Building Bazley's bound for ¹A₁, ³A₁ and ³B₂ in BH₂⁵⁺ (isosceles triangle with apex angle 30°, R = 1 bohr)

Two electrons move in the continuum around fixed nuclei: H(1) and H(2) are each a distance R from B, at an angle of 30°, where R = 1. In atomic units Ĥ = h₁ + h₂ + 1/r₁₂, with h = −∇²/2 − 1/r_H(1) − 5/r_B − 1/r_H(2). Energies omit the nuclear repulsion, 1/0.5176 + 2·5/1 ≈ 11.932. The point group is C2v, with H(1) at (0, 0.26, −0.69), B at (0, 0, 0.28) and H(2) at (0, −0.26, −0.69). In each of the sectors ¹A₁ (totally symmetric), ³A₁ and ³B₂ (transforming like y), the levels are E₀ ≤ E₁ ≤ …, with each multiplet counted once. Which configurations carry the lower bound on E₀?

Bounds are rounded outwards (lower ones down, upper ones up). Gaps and percentages come from the printed numbers.

The states of h below −1.19 are counted by the eigenvalues above 1 of its Birman–Schwinger kernel. Expanding that in 1950 Sturmians, with a bound on the rest, shows that eigenvalue number 31 is at most 0.945, so there are only 30: 13×a₁ + 7×b₂ + 7×b₁ + 3×a₂. Gaussian orbitals |i⟩ approximate those, and 7×a₁ + 4×b₂ + 3×b₁ + a₂ more, marked °, allow for correlation. Bounds on their residuals prove h ≥ Σ eᵢ|i⟩⟨i| − 1.19(1 − P), where P projects on all 45. These are the main ones used below, with their radius about the centre of charge, their mean inverse distance from each kind of centre (which shows where they sit) and their e:

orbital | √⟨r²⟩ | ⟨1/r_H(1)⟩ | ⟨1/r_B⟩ | e
1a₁ | 0.435 | 1.02 | 4.99 | −14.518
2a₁ | 0.862 | 1.88 | 1.34 | −6.296
1b₂ | 0.988 | 0.98 | 1.33 | −4.899
3a₁ | 1.3 | 0.65 | 1.33 | −4.369
4a₁ | 1.4 | 1.04 | 0.95 | −3.080
2b₂ | 1.6 | 0.89 | 0.80 | −2.844
5a₁ | 2.0 | 0.76 | 0.67 | −2.704
3b₂ | 2.2 | 0.53 | 0.65 | −2.345
7a₁ | 2.6 | 0.40 | 0.63 | −2.140
8a₁ | 3.0 | 0.54 | 0.50 | −1.672
7b₂ | 3.9 | 0.33 | 0.38 | −1.369
13a₁ | 4.3 | 0.27 | 0.37 | −1.272
14a₁° | 2.2 | 0.93 | 0.90 | −0.800
8b₂° | 2.3 | 0.76 | 0.97 | −0.589
15a₁° | 2.2 | 1.08 | 1.05 | −0.384
9b₂° | 1.8 | 1.63 | 0.98 | −0.205
19a₁° | 0.71 | 1.38 | 3.62 | 5.697
11b₂° | 0.70 | 0.99 | 3.54 | 6.832
20a₁° | 0.66 | 0.98 | 7.50 | 9.949

Without repulsion a configuration has its bare energy, the sum of its e. A state with an electron outside P is only known to lie above −14.518 − 1.19 = −15.708, a ceiling on every bound from these orbitals. Bazley's projection restores part of the repulsion: by Cauchy–Schwarz, 1/r₁₂ is at least the operator that is (Q r₁₂ Q)⁻¹ on a set Q of configurations and 0 elsewhere, so that replacement lowers every level. A bound is set either by an eigenvalue of the matrix inside Q or by something left outside. Q starts from the lowest configuration. Each later step adds the lowest one outside if that holds the bound down, and otherwise the one that gains most at that step. The first few give a certificate: with their bare energies D on a diagonal and a rounded matrix M ≥ Q r₁₂ Q, completing squares in D + M⁻¹ − x leaves as many negative ones as there are eigenvalues below x. That is done with the exact M⁻¹ and shown rounded, without terms under 0.0005, and rounding M and x can leave it a little below the table's row for the same configurations. The conclusions use each table's last row, and not these short certificates.

¹A₁ has 20·21/2 (a₁⊗a₁) + 11·12/2 (b₂⊗b₂) + 10·11/2 (b₁⊗b₁) + 4·5/2 (a₂⊗a₂) = 341 configurations. From above, 128 correlated Gaussians give −26.0744, which leaves 2.9616 to recover from bare (1a₁)².

added to Q | its bare energy | bound set by | E₀ ≥ | recovered
(1a₁)² | −14.518 − 14.518 = −29.036 | Q's matrix | −26.759 | 76.9%
1a₁ 3a₁ | −14.518 − 4.369 = −18.887 | Q's matrix | −26.711 | 78.5%
1a₁ 20a₁° | −14.518 + 9.949 = −4.569 | Q's matrix | −26.656 | 80.4%
1a₁ 2a₁ | −14.518 − 6.296 = −20.814 | Q's matrix | −26.621 | 81.5%
1a₁ 15a₁° | −14.518 − 0.384 = −14.902 | Q's matrix | −26.600 | 82.3%
1a₁ 7a₁ | −14.518 − 2.140 = −16.658 | Q's matrix | −26.577 | 83.0%
1a₁ 13a₁ | −14.518 − 1.272 = −15.790 | Q's matrix | −26.561 | 83.6%
all 341 |  | Q's matrix | −26.275 | 93.2%

For the first three, with x = −26.661:

rows of M | rows of M⁻¹, to four decimals | diagonal of D + M⁻¹ − x
0.440  −0.106  −0.067 | 2.3889  0.2575  0.3556 | 0.0139
−0.106  1.094  −0.080 | 0.2575  0.9525  0.1840 | 8.7265
−0.067  −0.080  0.508 | 0.3556  0.1840  2.0444 | 24.1364

The quadratic form is about 24.136(v₃ + 0.015v₁ + 0.008v₂)² + 8.725(v₂ + 0.029v₁)² + 0.0012v₁². Outside Q nothing is below 1a₁ 2a₁ at −20.814, so E₀ ≥ −26.661, against the table's −26.656.

³A₁ has 20·19/2 (a₁⊗a₁) + 11·10/2 (b₂⊗b₂) + 10·9/2 (b₁⊗b₁) + 4·3/2 (a₂⊗a₂) = 296 configurations. From above, 256 correlated Gaussians give −19.7274, which leaves 1.0866 to recover from bare 1a₁ 2a₁.

added to Q | its bare energy | bound set by | E₀ ≥ | recovered
1a₁ 2a₁ | −14.518 − 6.296 = −20.814 | Q's matrix | −19.849 | 88.8%
1a₁ 4a₁ | −14.518 − 3.080 = −17.598 | Q's matrix | −19.831 | 90.5%
1a₁ 5a₁ | −14.518 − 2.704 = −17.222 | Q's matrix | −19.820 | 91.5%
1a₁ 14a₁° | −14.518 − 0.800 = −15.318 | Q's matrix | −19.814 | 92.0%
1a₁ 8a₁ | −14.518 − 1.672 = −16.190 | Q's matrix | −19.804 | 93.0%
2a₁ 3a₁ | −6.296 − 4.369 = −10.665 | Q's matrix | −19.798 | 93.5%
1a₁ 19a₁° | −14.518 + 5.697 = −8.821 | Q's matrix | −19.793 | 94.0%
all 296 |  | Q's matrix | −19.738 | 99.0%

For the first three, with x = −19.822:

rows of M | rows of M⁻¹, to four decimals | diagonal of D + M⁻¹ − x
1.037  −0.191  −0.180 | 1.0007  0.1197  0.0826 | 0.0087
−0.191  1.479  0.171 | 0.1197  0.6974  −0.0505 | 2.9214
−0.180  0.171  1.934 | 0.0826  −0.0505  0.5292 | 3.1292

The quadratic form is about 3.129(v₃ + 0.026v₁ − 0.016v₂)² + 2.921(v₂ + 0.041v₁)² + 0.0015v₁². Outside Q nothing is below 1a₁ 3a₁ at −18.887, so E₀ ≥ −19.822, against the table's −19.820.

³B₂ has 20·11 (a₁⊗b₂) + 10·4 (b₁⊗a₂) = 260 configurations. From above, 256 correlated Gaussians give −18.2814, which leaves 1.1356 to recover from bare 1a₁ 1b₂.

added to Q | its bare energy | bound set by | E₀ ≥ | recovered
1a₁ 1b₂ | −14.518 − 4.899 = −19.417 | Q's matrix | −18.421 | 87.7%
1a₁ 3b₂ | −14.518 − 2.345 = −16.863 | Q's matrix | −18.396 | 89.9%
1a₁ 8b₂° | −14.518 − 0.589 = −15.107 | Q's matrix | −18.388 | 90.6%
1a₁ 7b₂ | −14.518 − 1.369 = −15.887 | Q's matrix | −18.376 | 91.7%
1a₁ 2b₂ | −14.518 − 2.844 = −17.362 | Q's matrix | −18.368 | 92.4%
1a₁ 11b₂° | −14.518 + 6.832 = −7.686 | Q's matrix | −18.361 | 93.0%
1a₁ 9b₂° | −14.518 − 0.205 = −14.723 | Q's matrix | −18.352 | 93.8%
all 260 |  | Q's matrix | −18.294 | 98.9%

For the first three, with x = −18.39:

rows of M | rows of M⁻¹, to four decimals | diagonal of D + M⁻¹ − x
1.005  −0.261  −0.105 | 1.0394  0.1398  0.0777 | 0.0124
−0.261  2.085  −0.260 | 0.1398  0.5069  0.0782 | 2.0339
−0.105  −0.260  1.873 | 0.0777  0.0782  0.5491 | 3.8321

The quadratic form is about 3.832(v₃ + 0.020v₁ + 0.020v₂)² + 2.032(v₂ + 0.068v₁)² + 0.0015v₁². Outside Q nothing is below 1a₁ 2b₂ at −17.362, so E₀ ≥ −18.39, against the table's −18.388.

Taking out of the full Q every configuration with an orbital of one symmetry lowers the bounds by:

orbitals | ¹A₁ | ³A₁ | ³B₂
a₁ | 2.761 (to bare (1a₁)²) | 1.076 (to bare 1a₁ 2a₁) | 1.123 (to bare 1a₁ 1b₂)
b₂ | 0.048 | 0.006 | 1.123 (to bare 1a₁ 1b₂)
b₁ | 0.043 | 0.005 | 0.006
a₂ | 0.001 | under 0.001 | 0.006

The full bounds took 26 s. In the vector that attains each (uncertified), the slack comes from the projected repulsion and from replacing h by e. Those two parts reach from the unrounded bound up to that vector's own true energy, and so need not add up to the gap to the Gaussians' upper bound. That gap is also given relative to the ionization energy (the ion's ground energy, from a separate trial function, less this level's upper bound: −14.516 + 26.074 = 11.558 for ¹A₁, −14.516 + 19.727 = 5.211 for ³A₁, −14.516 + 18.281 = 3.765 for ³B₂).

sector | leading weights | true − projected repulsion | ⟨h₁ + h₂⟩ − bare | gap
¹A₁ | (1a₁)² 0.992, 1a₁ 2a₁ 0.0025, 1a₁ 3a₁ 0.0023 | 2.8674 − 2.6626 = 0.2048 | 0.0105 | 0.2006 (1.7%)
³A₁ | 1a₁ 2a₁ 0.991, 1a₁ 4a₁ 0.0036, 1a₁ 5a₁ 0.0018 | 1.0499 − 1.0432 = 0.0067 | 0.0050 | 0.0106 (0.20%)
³B₂ | 1a₁ 1b₂ 0.980, 1a₁ 3b₂ 0.010, 1a₁ 2b₂ 0.0055 | 1.0763 − 1.0676 = 0.0087 | 0.0047 | 0.0126 (0.33%)